Two-electron density-matrix bounds for the vinylacetylene radical cation (H₂CCHCCH⁺) with C2–C3 at 2.3 Å, (7e, 8o)

The model geometry is planar Cs, with these bond lengths in Å: C1–C2 1.39; C2–C3 1.38; C3–C4 1.24; C1–H1 1.09; C1–H2 1.09; C2–H3 1.09; C4–H4 1.08. Angles: C2–C3–C4 180°, C3–C4–H4 180°, C3–C2–C1 122°, H3–C2–C1 120°, H1–C1–C2 120°, H2–C1–C2 121°. Dihedral: C3–C2–C1–H1 180°. From there C2–C3 is set to 2.3 Å, the pieces moving rigidly. H is the Coulomb Hamiltonian of 7 electrons in the 8 natural orbitals of a ²A″ CASSCF/6-31G solution, with 10 inner orbitals (10 a′) kept full. This finite model is defined by its integrals in double precision, and its lower bounds say nothing about the continuum.

Orbitals (Cs labels; main atomic weights):
1 (a′): in-plane π(C3–C4); C4 2p 53%, C3 2p 47%
2 (a′): σ(C2–C3); C3 2s 38%, C3 2p 37%
3 (a″): π(C1–C2); C2 2p 55%, C1 2p 43%
4 (a″): π(C3–C4); C4 2p 53%, C3 2p 45%
5 (a″): π*(C1–C2); C1 2p 55%, C2 2p 44%
6 (a′): σ*(C2–C3); C2 2p 53%, C3 2s 13%
7 (a′): in-plane π*(C3–C4); C3 2p 52%, C4 2p 47%
8 (a″): π*(C3–C4); C3 2p 52%, C4 2p 46%

The determinant Φ with occupations |22210000⟩ and unpaired spins up lies at −153.1712 hartree. E is H's lowest doublet eigenvalue, in millihartree (mEh) from there, and −E will be called the correlation energy. How closely does each positivity condition bound E, and what does it forbid?

Energy bounds are rounded outwards (lower ones down, upper ones up). The gaps and percentages that follow come from the printed numbers, and are rounded down where marked ≥.

⟨H⟩ is linear in the one- and two-electron density matrices (the moments), so its minimum under conditions that every state obeys is a lower bound, here certified in interval arithmetic. The minimizing moments are called the optimum. With annihilators a, occupations n = a†a and their total N, ⟨B†B⟩ ≥ 0 for any linear combination B of monomials aa (D), a†a† (Q) or a†a (G). For aaa (T1) or a†aa (T2), the three-electron terms cancel in ⟨B†B + BB†⟩ ≥ 0. With S_z = S = 1/2, the sum rules are ⟨X(N↑ − 4)⟩ = ⟨X(N↓ − 3)⟩ = ⟨XS₊⟩ = 0 for X = 1 or a†a. They fix 6 ↑↑, 12 ↑↓ and 3 ↓↓ electron pairs, and 6, 20 and 10 hole pairs. The 1,524 distinct moments fill blocks of these sizes.
operators | A′ | A″
D, Q, ΔS_z = 0 | 32 | 32
D, Q, ΔS_z = ±1 | 12 | 16
G, ΔS_z = 0 | 64 | 64
G, ΔS_z = ±1 | 32 | 32
T1, ΔS_z = ±1/2 | 112 | 112
T1, ΔS_z = ±3/2 | 28 | 28
T2, ΔS_z = ±1/2 | 368 | 368
T2, ΔS_z = ±3/2 | 112 | 112

H couples Φ by V = 145 mEh to a function with occupations |22012000⟩ that lies Δ = 573 above it, so those two alone reach about Δ/2 − √(V² + Δ²/4) = −35. Full CI (1,176 ²A″ functions) gives a state Ψ with the leading weights |22210000⟩ 0.850, |22012000⟩ 0.047, |20210200⟩ 0.025, |02210020⟩ 0.022, |12200011⟩ 0.017, |11210110⟩ 0.0073 and occupations 1.919, 1.910, 1.885, 0.979, 0.112, 0.083, 0.081, 0.030. Another doublet lies only about 2.2 mEh higher, so an optimum may resemble a mixture of states more than Ψ. Ψ proves E ≤ −132.18 and is numerically exact, so a lower bound's gap to that is its own slack. Among cheaper upper bounds, CISD (140 functions) gives −119.7, CISDT (492 functions) gives −121.3 and CISDTQ (919 functions) gives −131.76, with excitations counted by orbital occupations.

In the ladder, Pauli caps each spin orbital at one electron. An eigenvalue is the least value of a condition's mean square over B with coefficients of norm 1, and the last column has those below −10⁻⁵ of the next two conditions, at each optimum.
conditions | E ≥ | gap | gap over −E | seconds | eigenvalues
D | −1947 | 1814.82 | 1373% | 1.4 | Q −2.4, G −8.6
D+Pauli | −1888 | 1755.82 | 1328% | 1.2 | Q −1.0, G −4.3
DQ | −1280 | 1147.82 | 868% | 1.4 | G −2.2, T1 −0.50
DG | −169.9 | 37.72 | 29% | 1.7 | Q −0.048, T1 −0.062
DQG | −164.0 | 31.82 | 24% | 1.8 | T1 −0.029, T2 −0.043
DQG+T1 | −148.44 | 16.26 | 12% | 3.6 | T2 −0.025
DQG+T2 | −135.66 | 3.48 | 2.6% | 24 | T1 −0.0064
DQG+T1+T2 | −134.60 | 2.42 | 1.8% | 30 | –

D alone lets orbital 3 [π(C1–C2)] hold 3.28 electrons, and Pauli closes 3.3% of the D gap.

The D+Pauli optimum violates Q, for example on orbitals 1 [in-plane π(C3–C4)] and 4 [π(C3–C4)]. For B = a†₁↓a†₄↑, B†B = (1−n₁↓)(1−n₄↑) = 1 − n₁↓ − n₄↑ + n₁↓n₄↑ has the mean 0.014 in Ψ, but −0.902 in that optimum. In all, Q closes 35% of the D+Pauli gap. Imposing this inequality alone gives E ≥ −1884, or 0.7% of the gain from Q. All of Q on these 2 orbitals gives E ≥ −1825, or 10% of that gain.

The DQ optimum violates G, for example on orbitals 1 [in-plane π(C3–C4)], 3 [π(C1–C2)] and 7 [in-plane π*(C3–C4)]. Take B₁ = a†₃↑a₁↑ and B₂ = a†₃↑a₇↑.
rounded mean of | Ψ | DQ
B₁†B₁ = n₁↑(1−n₃↑) = n₁↑ − n₁↑n₃↑ | 0.054 | 0.064
B₂†B₂ = (1−n₃↑)n₇↑ = n₇↑ − n₃↑n₇↑ | 0.002 | −0.174
B₁†B₂ = (1 − n₃↑)a†₁↑a₇↑ | 0.000 | −0.535
The last column's −0.174 for B₂ is already impossible, and the cross term makes it worse. For B = B₁ + B₂, ⟨B†B⟩ = 0.064 − 0.174 − 2×0.535 = −1.180, against 0.056 in Ψ. In all, G closes 97% of the DQ gap. Imposing this 2×2 block alone gains next to nothing. All of G on these 3 orbitals gives E ≥ −1278, or 0.2% of the gain from G.

The DG optimum violates Q, for example on orbitals 3 [π(C1–C2)] and 5 [π*(C1–C2)]. Take B₁ = a†₅↑a†₅↓ and B₂ = a†₃↑a†₃↓.
rounded mean of | Ψ | DG
B₁†B₁ = (1−n₅↑)(1−n₅↓) = 1 − n₅↑ − n₅↓ + n₅↑n₅↓ | 0.942 | 0.946
B₂†B₂ = (1−n₃↑)(1−n₃↓) = 1 − n₃↑ − n₃↓ + n₃↑n₃↓ | 0.053 | −0.001
B₁†B₂ = a₅↓a₅↑a†₃↑a†₃↓ = a†₃↑a†₃↓a₅↓a₅↑ | −0.221 | −0.183
The last column's −0.001 for B₂ is already impossible, and the cross term makes it worse. For B = B₁ + 4B₂, ⟨B†B⟩ = 0.946 − 16×0.001 − 8×0.183 = −0.534, against 0.022 in Ψ. In all, Q closes 16% of the DG gap. Imposing this 2×2 block alone gives E ≥ −168.0, or 32% of the gain from Q. All of Q on these 2 orbitals gives E ≥ −167.8, or 36% of that gain.

The DQG optimum violates T1, for example on orbitals 1 [in-plane π(C3–C4)] and 7 [in-plane π*(C3–C4)]. For B = a₇↑a₁↓a₁↑ (braces are anticommutators), {B†, B} = n₁↑n₁↓n₇↑ + (1−n₁↑)(1−n₁↓)(1−n₇↑) = 1 − n₁↑ − n₁↓ − n₇↑ + n₁↑n₁↓ + n₁↑n₇↑ + n₁↓n₇↑ has the mean 0.002 in Ψ, but −0.017 in that optimum. In all, T1 closes 49% of the DQG gap. Imposing this inequality alone gives E ≥ −163.8, or 1.3% of the gain from T1. All of T1 on these 2 orbitals gives E ≥ −163.8, or 1.3% of that gain.

The DQG optimum violates T2, for example on orbitals 1 [in-plane π(C3–C4)], 4 [π(C3–C4)] and 7 [in-plane π*(C3–C4)]. For B = a†₄↓a₇↑a₁↑, {B†, B} = n₁↑(1−n₄↓)n₇↑ + (1−n₁↑)n₄↓(1−n₇↑) = n₄↓ − n₁↑n₄↓ + n₁↑n₇↑ − n₄↓n₇↑ has the mean 0.004 in Ψ, but −0.016 in that optimum. In all, T2 closes 89% of the DQG gap. Imposing this inequality alone gains next to nothing. All of T2 on these 3 orbitals gives E ≥ −163.7, or 1.1% of the gain from T2.

The DQG+T1 optimum violates T2, for example on orbitals 1 [in-plane π(C3–C4)], 4 [π(C3–C4)], 7 [in-plane π*(C3–C4)] and 8 [π*(C3–C4)]. Take B₁ = a†₇↓a₄↑a₁↑ and B₂ = a†₇↓a₈↑a₇↑.
rounded mean of | Ψ | DQG+T1
{B₁†, B₁} = n₁↑n₄↑(1−n₇↓) + (1−n₁↑)(1−n₄↑)n₇↓ = n₇↓ + n₁↑n₄↑ − n₁↑n₇↓ − n₄↑n₇↓ | 0.939 | 0.935
{B₂†, B₂} = n₇↑(1−n₇↓)n₈↑ + (1−n₇↑)n₇↓(1−n₈↑) | 0.011 | 0.000
{B₁†, B₂} = [(1−n₇↓) + n₇↓]a†₁↑a†₄↑a₈↑a₇↑ = a†₁↑a†₄↑a₈↑a₇↑ | 0.079 | 0.079
In the last column B₂ has a mean square of about zero, which by Cauchy–Schwarz leaves no room for such a cross term. For B = B₁ − 8B₂, ⟨B†B + BB†⟩ = 0.935 + 64×0.000 − 16×0.079 = −0.329, against 0.379 in Ψ. In all, T2 closes 85% of the DQG+T1 gap. Imposing this 2×2 block alone gives E ≥ −148.15, or 2.1% of the gain from T2. All of T2 on these 4 orbitals gives E ≥ −147.59, or 6.1% of that gain.

The optima's moments, here and above, are uncertified. In this selection, n with no arrow counts both spins, and S is an orbital's spin.
rounded mean of | Ψ | DQG+T1+T2 | DQG+T1 | DQG | DQ
n₁ | 1.919 | 1.780 | 1.569 | 1.524 | 1.001
n₂ | 1.910 | 1.898 | 1.866 | 1.845 | 1.003
n₃ | 1.885 | 1.873 | 1.840 | 1.817 | 1.000
n₄ | 0.979 | 1.118 | 1.348 | 1.401 | 1.001
n₅ | 0.112 | 0.113 | 0.121 | 0.121 | 1.000
n₆ | 0.083 | 0.095 | 0.120 | 0.132 | 0.989
n₇ | 0.081 | 0.080 | 0.072 | 0.083 | 0.521
n₈ | 0.030 | 0.044 | 0.064 | 0.077 | 0.485
a†₅↑a†₅↓a₃↓a₃↑ | −0.221 | −0.218 | −0.214 | −0.212 | 0.000
a†₆↑a†₆↓a₂↓a₂↑ | −0.164 | −0.166 | −0.181 | −0.192 | −0.006
a†₇↑a†₇↓a₁↓a₁↑ | −0.154 | −0.135 | −0.111 | −0.112 | −0.003
S₁·S₇ | −0.014 | −0.011 | −0.009 | −0.008 | 0.001
S₆·S₇ | −0.006 | −0.007 | −0.006 | −0.004 | −0.019

So −134.60 ≤ E ≤ −132.18. CISD provably holds at least 119.7/164.0 ≥ 72.9% of the correlation energy by DQG, and 119.7/134.60 ≥ 88.9% by DQG+T1+T2.